An exciton in a polarizable monolayer

The Rytova–Keldysh attraction with screening length r₀ = 1 is v = ∫₀^∞ e^(−t) dt/√(r² + t²). In excitonic units the relative motion in the continuum plane has H = −½∇² + V, with V = −v. Enclose E, the third level with angular momentum m = 0.

Bounds are rounded outwards (lower ones down, upper ones up), and coefficients so as to lower each tangent and raise the parabola. Gaps and percentages come from the printed numbers.

Near 0, v ≈ ln(1.123/r) + r, and far out v ≈ 1/r − 1/r³. Since V ≥ −1/r, the Coulomb level with two nodes, n = 5/2, gives E ≥ −1²/(2·2.5²) = −2/25. V is convex in 1/r, so it lies above its tangent at r = 6.7, −0.0051 − 0.9472/r. Hence E ≥ −0.0051 − 0.9472²/(2·2.5²) ≥ −0.0769. V is concave in r², so it lies below the parabola −0.05984 + 0.00003185r² that touches at r = 25. Its frequency is ω = √0.0000637, so E ≤ −0.05984 + 5ω ≤ −0.01993.

Some values, each from the unrounded v:
r | r·v | V | tangent | parabola
0.4 | 0.538 | −1.34 | −2.37 | −0.0598
1 | 0.755 | −0.755 | −0.952 | −0.0598
3 | 0.930 | −0.310 | −0.321 | −0.0596
6 | 0.977 | −0.163 | −0.163 | −0.0587
10 | 0.991 | −0.0991 | −0.0998 | −0.0567
20 | 0.998 | −0.0499 | −0.0525 | −0.0471
30 | 0.999 | −0.0333 | −0.0367 | −0.0312
60 | 1.00 | −0.0167 | −0.0209 | 0.0548

Temple's E ≥ ⟨H⟩ − variance/(ρ − ⟨H⟩) needs a floor ρ under all but three levels of m = 0. The tangent at r = 12, with n = 7/2, gives −0.00104 − 0.981²/(2·3.5²) ≥ −0.04033. That is used as ρ.

Lehmann's and Ritz's bounds from (1 + αr)exp(−αr), with a geometric sequence of α chosen afresh in each row. The moments (uncertified) are Ritz's, and the variance is that of the mixture with the highest Temple bound. Gaps are relative to the binding at the best upper bound.
functions | first α | ratio | ⟨r⟩ | ⟨v⟩ | variance | lower | upper | gap/binding | seconds, given the α
3 | 0.17 | 2 | 16.3 | 0.0796 | 2.8e-4 | −0.074 | −0.055 | 0.33 | 0.04
4 | 0.2 | 1.5 | 13.2 | 0.108 | 2.8e-4 | −0.074 | −0.057 | 0.29 | 0.03
5 | 0.2 | 2 | 13.8 | 0.103 | 8.2e-5 | −0.0626 | −0.0578 | 0.082 | 0.04
7 | 0.09 | 2 | 14.0 | 0.0987 | 4.0e-5 | −0.0599 | −0.0577 | 0.038 | 0.04
10 | 0.2 | 1.5 | 12.9 | 0.108 | 1.4e-5 | −0.05888 | −0.05829 | 0.010 | 0.05
14 | 0.1 | 1.5 | 12.9 | 0.107 | 1.9e-6 | −0.058449 | −0.058349 | 0.0017 | 0.07
19 | 0.05 | 1.5 | 12.9 | 0.107 | 1.0e-7 | −0.0583632 | −0.0583577 | 9.4e-5 | 0.09

So −0.0583632 ≤ E ≤ −0.0583577. Half of the variance comes from r < 1.5 with three functions, and from r < 0.0026 with 19. Relative to the binding energy, the earlier lower bounds fall short of the best upper one by 37% (Coulomb) and 32% (tangent). With reduced mass 0.2 and mean permittivity 4.5, the units are 1.19 nm and 269 meV, and the binding is about 15.7 meV.

Some low levels:
m, level | tangent | parabola | lower | upper
0, 1 | −0.715 | −0.333 | −0.549584 | −0.549534
1, 1 | −0.1865 | −0.1151 | −0.173005 | −0.172999
0, 2 | −0.1865 | −0.0542 | −0.133262 | −0.133241
2, 1 | −0.0769 | −0.0542 | −0.075194 | −0.075193
1, 2 | −0.0769 | −0.0309 | −0.069392 | −0.069391
0, 3 | −0.0769 | −0.01993 | −0.058364 | −0.058357
So 2p lies at least 0.0397 below 2s, with which 1/r makes it degenerate. The first two s levels' upper bounds give binding energies in the ratio 4.1, against 9 for 1/r.